Relaxation rate of the East model with a softened constraint

In equilibrium the sites of an infinite chain independently hold 0 or 1, with probabilities 4/5 and 1/5. Site i is redrawn at rate 1 if site i + 1 is 1, and at rate 1/10 otherwise. Bound the generator's gap Δ.

All bounds are rounded outwards (lower ones down, upper ones up). The percentage width comes from the printed bounds, as does the percentage after “at least”, which is rounded down.

Minus the generator is H = Σhᵢ, where hᵢ = g(1 − average over site i), and the rate g depends on the context, which is written with a dot for that site. Comparison with independent sites gives Δ ≥ 1/10.

On 2 free sites (in parentheses) between fixed ones, the nonzero blocks of H are
(00,01,10,11)0: [[2,−1,−1,0], [−4,14,0,−10], [−4,0,5,−1], [0,−40,−4,44]]/50, characteristic polynomial x(10x − 1)(125x² − 150x + 16), eigenvalues 0, 1/10, (15 − √145)/25, (15 + √145)/25
(00,01,10,11)1: [[11,−10,−1,0], [−40,50,0,−10], [−4,0,14,−10], [0,−40,−40,80]]/50, eigenvalues 0, 1/5, 1, 19/10

On 3 free sites, the nonzero blocks of H are
(000,001,010,011,100,101,110,111)0: [[3,−1,−1,0,−1,0,0,0], [−4,15,0,−10,0,−1,0,0], [−4,0,15,−1,0,0,−10,0], [0,−40,−4,54,0,0,0,−10], [−4,0,0,0,6,−1,−1,0], [0,−4,0,0,−4,18,0,−10], [0,0,−40,0,−4,0,45,−1], [0,0,0,−40,0,−40,−4,84]]/50, characteristic polynomial x(10x − 1)(10x − 11)(125x² − 150x + 16)(12500x³ − 30000x² + 10825x − 921), eigenvalues 0, 1/10, (15 − √145)/25, 0.128, 0.290, …
(000,001,010,011,100,101,110,111)1: [[12,−10,−1,0,−1,0,0,0], [−40,51,0,−10,0,−1,0,0], [−4,0,24,−10,0,0,−10,0], [0,−40,−40,90,0,0,0,−10], [−4,0,0,0,15,−10,−1,0], [0,−4,0,0,−40,54,0,−10], [0,0,−40,0,−4,0,54,−10], [0,0,0,−40,0,−40,−40,120]]/50, characteristic polynomial x(5x − 1)(x − 1)(10x − 11)(10x − 19)(625x³ − 2625x² + 2555x − 303), eigenvalues 0, 0.137, 1/5, 1, 11/10, …

A short certificate, checked exactly, is M = 0.6{h₁,h₂} + 0.4{h₂,h₃} + {h₁,h₃} + ΣᵢΣ_P aᵢ(P) g(P) Pᵢ ≥ 0, where h = Σg(P) P, with one projector P for each context:
context | g | a₁, a₂, a₃ | g − Σa
·0 | 1/10 | 0.01, −0.01, 0.01 | 0.09
·1 | 1 | 0.29, 0.45, 0.17 | 0.09
The anticommutators have total weight 1 at each distance up to 2, as in H², and farther terms commute and have products ≥ 0. So the translates of M add up to at most H² − 0.09H, and Δ ≥ 0.09.

Upper bounds. A test function Σₓe^(ikx)uₓ gives Δ ≤ f/S, its Dirichlet form over its variance, per site. Below, [w] is 1 where the string w occurs and 0 elsewhere. For u = [0000] at k = 0, f sums probability × rate × |change|² over one direction of each move that contributes: 000(1→0)000 0.0524 × 2/25 × 16; 000(1→0)001 0.0131 × 2/25 × 9; 000(1→0)01 256/15625 × 2/25 × 4; 000(1→0)1 64/3125 × 4/5 × 1; 100(1→0)000 0.0131 × 2/25 × 9; 100(1→0)001 256/78125 × 2/25 × 4; 100(1→0)01 64/15625 × 2/25 × 1; 10(1→0)000 256/15625 × 2/25 × 4; 10(1→0)001 64/15625 × 2/25 × 1; 1(1→0)000 64/3125 × 2/25 × 1. S is the Fourier sum of the covariances at all distances, and both come from unrounded values. The best few distinct bounds from each length of string, with k the best multiple of π/2 or π/3 for each u:
u | mean | covariance at distance 0, 1, … | k | S | f | Δ ≤
[0] | 4/5 | 4/25 | 0 | 4/25 | 28/625 | 7/25
[00] | 16/25 | 144/625, 64/625 | 0 | 272/625 | 216/3125 | 27/170
[10] | 4/25 | 84/625, −16/625 | π | 116/625 | 84/3125 | 21/145
[000] | 64/125 | 0.250, 0.147, 0.0655 | 0 | 2112/3125 | 7424/78125 | 116/825
[100] | 16/125 | 0.112, −256/15625, −256/15625 | π/2 | 0.1444 | 0.02324 | 0.161
[0000] | 256/625 | 0.242, 0.160, 0.0944, 0.0419 | 0 | 0.834 | 0.116 | 0.140
[00000] | 1024/3125 | 0.220, 0.155, 0.102, 0.0604, … | 0 | 0.909 | 0.130 | 0.144
[000000] | 0.262 | 0.193, 0.141, 0.0991, 0.0655, … | 0 | 0.916 | 0.138 | 0.151
Optimizing u on 2, 3, 7, 9 sites (2, 4, 64, 256 parameters, 0.6 s) gives Δ ≤ 0.1444, 0.1328, 0.130645, 0.130645.

Lower bounds. Let εₘ be the least nonzero level of m consecutive terms with the worst fixed boundary. Terms more than 1 apart commute, so their products are ≥ 0, and ‖h‖ ≤ 1. Squaring the block and adding its translates, as Knabe did, then gives Δ ≥ (mεₘ − 1)/(m − 1), which no length below makes positive. Gosset and Mozgunov's weights j(m + 1 − j) on the terms give (275/288)(ε₉ − 3/55) at m = 9. More flexibly, a semidefinite program makes Σᵢⱼhᵢhⱼ/(m − |i − j|) − γΣhᵢ/m + Y⊗1 − 1⊗Y ≥ 0 on the block, where Y acts on the excited states of m − 1 terms, within each class of strings that they connect. Over all translates Y cancels and only distant products are missing, so H² ≥ γH and Δ ≥ γ.
m | largest matrix | εₘ ≥ | that boundary | Gosset–Mozgunov | unknowns in Y | γ | seconds
2 | 4 | 1/10 | …0 | none | 2 | fails (≈ −0.082) | <0.01
3 | 8 | 1/10 | …0 | none | 12 | 0.1235 | 0.01
4 | 16 | 1/10 | …0 | none | 56 | 0.13021 | 0.02
5 | 32 | 1/10 | …0 | none | 240 | 0.130605 | 0.06
6 | 64 | 1/10 | …0 | none | 992 | 0.130642 | 0.5
7 | 128 | 0.099999 | …0 | 0.0166 | – | not run | 0.02
8 | 256 | 0.099999 | …0 | 0.0324 | – | not run | 0.1
9 | 512 | 0.099999 | …0 | 0.0434 | – | not run | 0.5

What mattered at m = 6. Each version of that inequality is limited by a worst block state (uncertified), whose products at distance 0, 1, … add up to about the best γ, in units of its energy. With Y = 0 it has ≈0, ≈0, ≈0, ≈0, ≈0, 100% of its energy on successive terms, whereas Y forces equal shares.
version | % of its energy in the leading contexts | products by distance | γ
Y = 0 | ·0: 100 | 0.1000, ≈0, ≈0, ≈0, ≈0, ≈0 | 0.0999
no products beyond distance 1 | ·0: 82, ·1: 18 | 0.259, −0.157 | 0.101
full | ·0: 90, ·1: 10 | 0.190, −0.073, 0.013, 0.001, 0.0001, ≈0 | 0.130642

So 0.130642 ≤ Δ ≤ 0.130645, a width of 0.0023% of the upper bound. The level ε₉ ≤ 0.100001, with ≈0, ≈0, ≈0, ≈0, ≈0, ≈0, ≈0, ≈0, 100% of its energy on successive terms, lies at least 23% below Δ: the ends put it inside the bulk gap.